Bosons with density-assisted hopping on the star lattice at filling 1/2

Each site of the infinite star lattice (the 3.12.12 tiling, whose triangles are joined by link bonds) holds any number of bosons, n = b†b. A site has 2 triangle bonds and 1 link bond.
H = −Σ_triangle K_ij − 0.1 Σ_link K_ij + Σ u_i, with K_ij = b_i†b_j + (1/3)b_i†(n_i + n_j)b_j + h.c. and u = 3n(n − 1).
Bound e, the lowest energy per site at mean density ⟨n⟩ = 1/2.

Bounds and percentage ranges are rounded outwards (lower ends down, upper ends up). Gaps and other percentages come from the printed numbers.

Anderson's bound writes H as a sum of overlapping cluster Hamiltonians h, each at least its lowest level. A chemical potential handles the density: replacing u by v = u + 1.3n shifts e by 0.65. Each h conserves N = Σ n, so small N can be diagonalized (levels at or near the minimum are rounded down, to certified floors). For the tail of large N, h is bounded by a sum of one-site floors, since K_ij ≤ κ_i + κ_j with κ = (2/3)n + (2/3)n².
A triangle bond has h = −K₁₂ + (10/21)(v₁ + v₂). On |1, 1⟩, |2, 0⟩ (symmetrized) it is [26/21, −8/3; −8/3, 86/21]. For N = 0…3 the lowest levels are 0, −0.381, −0.359, 0.538. For whole n the floor is (16/21)n² − (31/21)n ≥ n − 40/21 on each end, so h ≥ N − 80/21, which is at least 0.1904 from N = 4 on.
A link bond has 0.1 times the h of a triangle bond.
So e ≥ −0.65 − 0.381 + 1/2 × (−0.0381) ≥ −1.051.

Trial states bound e from above. The best Gutzwiller product of one-site states that was found has probabilities P(0), P(1), … ≈ 0.544, 0.414, 0.041, 0.001, <0.001, … with |⟨b⟩| = 0.67. From its unrounded amplitudes, on-site energy 0.2713 and hopping −1.1467 give e ≤ −0.875. Products of clusters of 2 sites, holding 1/3 of the triangle bonds and 1/3 of the link bonds, give −0.882. Those of 3 sites, holding all the triangle bonds, give −0.940.

In the table, a cluster's bonds first have equal weights within a class, each with its share of its ends. Then each u, n and bond gets its own weight. The chemical potential is optimized for every entry. Sectors up to the listed N (lower for a row's smaller clusters) are certified one by one, on symmetric states, which hold the lowest level by Perron–Frobenius. A star is all the bonds at one site. A double star is a bond and every bond that touches it. A star's rim is the bonds among its tips. 'With all neighbours' adds every adjacent site, and all bonds among them. A ball of radius 2 has the sites within two steps of one, and their bonds. An asterisk means that the tail's floor is reached, so a higher N could do better. Gaps from the reweighted bounds to −0.940 are relative to T = 1.09, the size of the hopping energy in the cluster product.
clusters | sites | N ≤ | states in the largest sector | e ≥ (equal) | e ≥ (reweighted) | gap | seconds
bonds | 2, 2 | 24 | 13 | −1.051 | −1.051 | 10% | 0.1
triangles + link bonds | 3, 2 | 13 | 21 | −0.973 | −0.970 | 2.8% | 0.2
stars | 4 | 13 | 308 | −0.968 | −0.967* | 2.5% | 0.4
stars with their rims | 4 | 13 | 308 | −0.967 | −0.966* | 2.4% | 0.5
double stars | 5, 6 | 18 | 5273 | −0.961 | −0.958 | 1.7% | 3
triangles with all neighbours | 6 | 25 | 24206 | −0.959 | −0.957 | 1.6% | 15
bonds with all neighbours | 5, 6 | 15 | 2508 | −0.960 | −0.957 | 1.6% | 2
balls of radius 2 | 8 | 19 | 193193 | −0.970* | −0.953* | 1.2% | 200

For the balls of radius 2, leaving the weights of n, of u or of the bonds unoptimized gives −0.955, −0.953 or −0.955. With all weights free, also making equivalent sites agree on every P(n) up to n = 4 adds nothing visible. Thus −0.953 ≤ e ≤ −0.940, and the Gutzwiller bound is too high by 5.9% to 7.2% of T.

With the hopping scaled by s, using reweighted bonds with all neighbours:
s | e ≥ | Gutzwiller e ≤ | its largest |⟨b⟩|
1/4 | −0.197 | −0.153 | 0.56
1/2 | −0.430 | −0.355 | 0.61
3/4 | −0.687 | −0.600 | 0.65
5/4 | −1.238 | −1.170 | 0.68
As e is concave in s, the true hopping energy at s = 1 is at least (−1.238 + 0.94)/0.25 = −1.192 and at most (−0.94 + 0.43)/0.5 = −1.02.